Completing the square for Li₂H₄⁹⁺ as a flat double fork

Nucleus 1 (charge 3) is at (0,0,0.24); nucleus 2 (charge 3) is at (0,0,−0.24); nuclei 3,4 (charge 1) are at height z = 0.96, 0.3 from the z axis, at azimuths 0° and 180°; nuclei 5,6 (charge 1) are at height z = −0.96, 0.3 from the z axis, at azimuths 0° and 180°. They are held fixed. An electron in ℝ³, at distances r₁, …, r₆ from them, has H = −½Δ − 3/r₁ − 3/r₂ − 1/r₃ − 1/r₄ − 1/r₅ − 1/r₆ in atomic units. We bound its ground energy E from below by an inequality that holds point by point.

Bounds are rounded outwards (lower ones down, upper ones up), and the proved floor on W also leaves a small margin. Gaps, and the percentages of them closed, come from the printed numbers.

For any real vector field F, ‖∇ψ + Fψ‖² ≥ 0 shows that E is at least the infimum of W = V + ½div F − ½|F|², V being H's potential. With unit vectors uᵢ pointing away from the nuclei, div uᵢ = 2/rᵢ. So F = 3u₁ + 3u₂ + u₃ + u₄ + u₅ + u₆ cancels V exactly, but reaches |F| = 10 far away and proves only E ≥ −50.

The point group D₂h makes the sites within {1,2} and {3–6} equivalent. The distances are
site | to 1 | to 2 | to 3 | to 4 | to 5 | to 6
1 | 0 | 0.48 | 0.78 | 0.78 | 1.24 | 1.24
3 | 0.78 | 1.24 | 0 | 0.6 | 1.92 | 2.01

Keep those cusps but let F = Σ fᵢuᵢ weaken with tᵢ = rᵢ/(rᵢ + 1). Then V + ½div F = Σ [(fᵢ − Zᵢ)/rᵢ + ½uᵢ·∇fᵢ], Zᵢ being the charges. Tuning the coefficients, and then searching among round ones nearby, gives
f₁ = 3 − 4t₁ + 6t₁² + 10.5t₁t₂ + 3.5t₁(t₃+t₄) + 2.5t₁(t₅+t₆),
f₃ = 1 − 4t₃ − 7.5t₃² − 1.5t₃t₁ − t₃t₄ − t₃t₅ + 1.5t₃t₆,
and the others by symmetry. Far away every t is 1, so Σ fᵢ = 2×27.5 + 4×(−12.5) = 5 and W = −12.5. At some nearer points, in floating point, with W from the two rounded columns before it:
point | all tᵢ | all fᵢ | V + ½div F | ½F² | W
centroid | 0.19 0.19 0.50 0.50 0.50 0.50 | 4.01 4.01 −3.16 −3.16 −3.16 −3.16 | −12.541 | 0.000 | −12.541
midway 3–4 | 0.42 0.55 0.23 0.23 0.66 0.66 | 6.83 8.15 −0.44 −0.44 −5.81 −5.81 | −8.768 | 6.133 | −14.901
midway 1–3 | 0.28 0.46 0.28 0.37 0.61 0.62 | 5.20 6.51 −0.84 −1.61 −4.87 −5.12 | −8.592 | 6.013 | −14.605
midway 1–5 | 0.38 0.16 0.57 0.58 0.38 0.43 | 5.31 4.08 −4.23 −4.46 −1.76 −2.24 | −8.347 | 7.240 | −15.587
midway 3–5 | 0.28 0.28 0.49 0.53 0.49 0.53 | 4.86 4.86 −3.07 −3.61 −3.07 −3.61 | −8.894 | 7.081 | −15.975
At a nucleus W stays finite, but can depend on the direction of approach: −16.05 ± 0.09 at 1 and −13.75 ± 1.61 at 3. The lowest value that a search finds is −16.178, at the distances 0.30, 0.54, 0.75, 0.96, 1.2, 1.3 from the nuclei. Points prove nothing between them, so interval arithmetic covers space, up to symmetry, with about 300000 boxes, and proves W ≥ −16.19 in all of them and beyond. Hence E ≥ −16.19.

W is concave in the coefficients, so tuning them is a convex problem. The proved floors below come from unrounded coefficients, tuned with a penalty on their size and a margin far away to spare boxes; the last column is the optimum without those, on sample points and uncertified. If ten million boxes give no proof, the penalty is raised, and the table counts only the last try. Gaps are measured from the top of −15.513 ≤ E ≤ −15.493, which 17 Sturmian shells give in 2.3 s.
terms in fᵢ | coefficients | E ≥ | gap/(−E) | boxes | time | optimum
tᵢ | 2 | −20.7 | 34% | 8000 | 0.4 s | −20.6
up to tᵢ² | 4 | −17.9 | 16% | 50000 | 0.3 s | −17.8
up to tᵢ⁴ | 8 | −17.2 | 11% | 300000 | 0.7 s | −17.1
up to tᵢ², tᵢtⱼ | 12 | −15.77 | 1.8% | 1000000 | 5.2 s | −15.75
up to tᵢ³, tᵢtⱼ | 14 | −15.65 | 1.0% | 4000000 | 16 s | −15.64
up to tᵢ⁴, tᵢtⱼ, tᵢ²tⱼ, tᵢtⱼ² | 32 | −15.65 | 1.0% | 1000000 | 6.8 s | −15.52

From the optimum −17.8, two more powers of tᵢ close 30% of the gap, and the products tᵢtⱼ instead close 89%. Leaving out one product and its symmetric partners lowers the optimum −15.75 to −16.19 for t₁t₂ (0.48 apart), −16.02 for t₁t₅ (1.24 apart), −15.88 for t₁t₃ (0.78 apart) and −15.84 for t₃t₅ (1.92 apart), but widens the fourth row's optimal gap by under a fifth for t₃t₄ (0.6 apart) or t₃t₆ (2.01 apart).